A two-dimensional donor with Rashba and Dresselhaus couplings, in an in-plane Zeeman field

In effective atomic units, H = ½p² + 2σ_xp_y − σ_yp_x − σ_x − 1/r, with Pauli matrices σ. The Rashba and Dresselhaus constants are 1.5 and 0.5, with x along [110]. Enclose E, the lowest level with even parity under x → −x combined with σ_x, in the 2D continuum.

Bounds are rounded outwards (lower ones down, upper ones up). Gaps and percentages come from the printed numbers.

Without the attraction, H₀ has the lowest band ½p² − √((2p_y − 1)² + p_x²). At its minimum the spin lies along the field, and the energy is E₀ = −2²/2 − 1 = −3. Below, a label (m, spin) stands for its normalized projection on the mirror sector, so that m = 0 with ↑ has the spinor (|↑⟩ + |↓⟩)/√2.

Absorbing the coupling into a matrix gauge field costs at most (1 + 4)/2, so the diamagnetic inequality gives E ≥ −2 − 2.5 − 1 = −5.5. Giving 0.245p² to the attraction puts its lowest level in this sector, n = 1/2, at −2/0.49. Then the band of H₀ − 0.245p² starts at −2²/1.02 − 1 = −251/51. Together, E ≥ −9.004. From above, the trial function e^(−λr) with n, m, spin = 1/2, 0, ↑ has ⟨H⟩ = 0.5λ² − 2λ − 1, and λ = 2 gives E ≤ −3.

To prove E ≥ ε, show that H − ε has no negative eigenvalue. For a share t of the kinetic energy, write H − ε = [t(p² + λ²)/2 − 1/r] + W. The bracket is diagonal in the Sturmians, which are Coulomb functions with the common exponent λ and ⟨1/r⟩ = 1. Its entries are tλn − 1, with n = radial nodes + |m| + ½, so only the first few are negative. If W ≥ 0, then W ≥ WP(PWP)⁻¹PW for any projector P (Aronszajn), and with P on a few Sturmians that leaves a finite matrix. For one function φ, with w = ⟨s, Wφ⟩ on each Sturmian s, the determinant changes sign, so that one negative eigenvalue is lifted, if ⟨φ, Wφ⟩ + Σw²/(tλn − 1) < 0. Sturmians left out of a table have w = 0.

Take t = 0.4, λ = 3 and ε = −6.3. Then the band of H₀ − 0.2p² starts at −2²/1.2 − 1 = −13/3. That is at least ε + tλ²/2 = −4.5, so W ≥ 0. For the single Sturmian φ with n, m, spin = 1/2, 0, ↑,
  Wφ = [0.9/r + 1.8 + 2σ_xp_y − σ_yp_x − σ_x]φ.
The table has each operator's element between s and φ at λ = 1. By scaling, w is their sum with the weights 1.8/3 = 0.6, 2, −1 and −1/3 ≈ −0.33333, plus 0.9 for s = φ.
s (n, m, spin) | overlap | σ_xp_y | σ_yp_x | σ_x | w | tλn − 1 | w²/(tλn − 1)
1/2, 0, ↑ | 1/2 | 0 | 0 | 1/2 | 1.033 | −0.4 | −2.668
3/2, 0, ↑ | −1/2 | 0 | 0 | −1/2 | −0.1333 | 0.8 | 0.02221
3/2, 1, ↑ | 0 | √2/4 | √2/4 | 0 | 0.3536 | 0.8 | 0.1563
3/2, 1, ↓ | 0 | √2/4 | −√2/4 | 0 | 1.061 | 0.8 | 1.407
The last column and ⟨φ, Wφ⟩ = 1.033 add up to −0.049 < 0. That lifts the bracket's only negative entry, so E ≥ −6.3.

A mixture φ = Σ c·s does better, at t = 0.31, λ = 3 and ε = −5.43. Then the band of H₀ − 0.155p² starts at −2²/1.38 − 1 = −269/69. That covers ε + tλ²/2 = −4.035. With ⟨X⟩ for ⟨s, Xφ⟩ at λ = 3,
  w = ⟨s, Wφ⟩ = 2.07·n·c + 0.93⟨1⟩ + 2⟨σ_xp_y⟩ − ⟨σ_yp_x⟩ − ⟨σ_x⟩.
s (n, m, spin) | c | ⟨1⟩ | ⟨σ_xp_y⟩ | ⟨σ_yp_x⟩ | ⟨σ_x⟩ | w | tλn − 1 | w²/(tλn − 1)
1/2, 0, ↑ | 20 | 3.3333 | −2.4749 | 1.0607 | 3.3333 | 14.456 | −0.535 | −390.61
3/2, 0, ↑ | 0 | −3.3333 | 0 | 0 | −3.3333 | 0.23333 | 0.395 | 0.138
3/2, 1, ↑ | −2 | −1.0000 | 7.0711 | 7.0711 | −2.5000 | 2.4311 | 0.395 | 14.963
3/2, 1, ↓ | −5 | −2.5000 | 7.0711 | −7.0711 | −1.0000 | 4.3633 | 0.395 | 48.198
5/2, 0, ↑ | 0 | 0 | 2.4749 | −1.0607 | 0 | 6.0105 | 1.325 | 27.265
5/2, 1, ↑ | 0 | 0.577350 | 0 | 0 | 1.44338 | −0.90644 | 1.325 | 0.620
5/2, 1, ↓ | 0 | 1.44338 | 0 | 0 | 0.577350 | 0.76499 | 1.325 | 0.442
5/2, 2, ↑ | 0 | 0 | −4.3301 | −4.3301 | 0 | −4.3301 | 1.325 | 14.151
5/2, 2, ↓ | 0 | 0 | −1.73205 | 1.73205 | 0 | −5.1962 | 1.325 | 20.378
Here Σ cw = 262.4 and the last column sums to −264.5. Their total is negative, so E ≥ −5.43.

Now P takes all Sturmians with n ≤ N. The upper bound is Rayleigh–Ritz's in the same shells, with its own λ, and both are checked in interval arithmetic.
N | functions | λ | t | lower | upper | gap/binding | seconds, given λ
1/2 | 1 | 3 | 0.4 | −6.3 | −3.0 | 1.5 | 0.009
3/2 | 4 | 3 | 0.32 | −5.39 | −4.79 | 0.28 | 0.009
5/2 | 9 | 3 | 0.3 | −5.208 | −5.082 | 0.058 | 0.01
9/2 | 25 | 3 | 0.29 | −5.1597 | −5.1552 | 0.0021 | 0.01
13/2 | 49 | 3 | 0.294 | −5.158046 | −5.157909 | 6.3e-5 | 0.02
19/2 | 100 | 3 | 0.29 | −5.15800020 | −5.15799947 | 3.4e-7 | 0.02
The binding energy obeys 2.15799947 ≤ E₀ − E ≤ 2.15800020, and relative gaps use its lower end. The earlier lower bounds fall short of the best upper one by 16% (diamagnetic inequality), 178% (shared kinetic energy), 53% (one-function projection) and 13% (mixture).

Perturbation theory from −2 adds −1 at first order, and −2.5 (|m| = 1) at second order. Its total, −5.500, is below the best lower bound by 16% of the binding energy.

Keeping only the lowest angular momenta, at N = 13/2 and the same λ, with t searched afresh:
max abs(m) | its weight in ψ at N = 19/2 (uncertified) | lower | upper
0 | 0.6355 | −6.14 | −2.9
1 | 0.3082 | −5.33 | −4.92
2 | 0.0470 | −5.187 | −5.117
3 | 0.0080 | −5.1623 | −5.1521
4 | 0.0012 | −5.15865 | −5.15702

The best Ritz function's moments (uncertified), with the first trial's in brackets, are ⟨1/r⟩ ≈ 4.21 (4.00), ⟨r⟩ ≈ 0.468 (0.500), ⟨σ_xp_y⟩ ≈ −1.91 (0), ⟨σ_yp_x⟩ ≈ 0.339 (0) and ⟨σ_x⟩ ≈ 0.966 (1.00).

Other levels, bounded the same way:
sector | level | lower | upper | level − E ≥ | ≤
odd mirror parity | 1 | −3.3977 | −3.3976 | 1.7602 | 1.7605

Varying a factor on the coupling:
factor | E₀ | binding at least | at most
0.3 | −1.18 | 2.0246 | 2.0247
0.7 | −1.98 | 2.1015 | 2.1016
1 | −3 | 2.1579 | 2.1581
1.4 | −4.92 | 2.2128 | 2.2130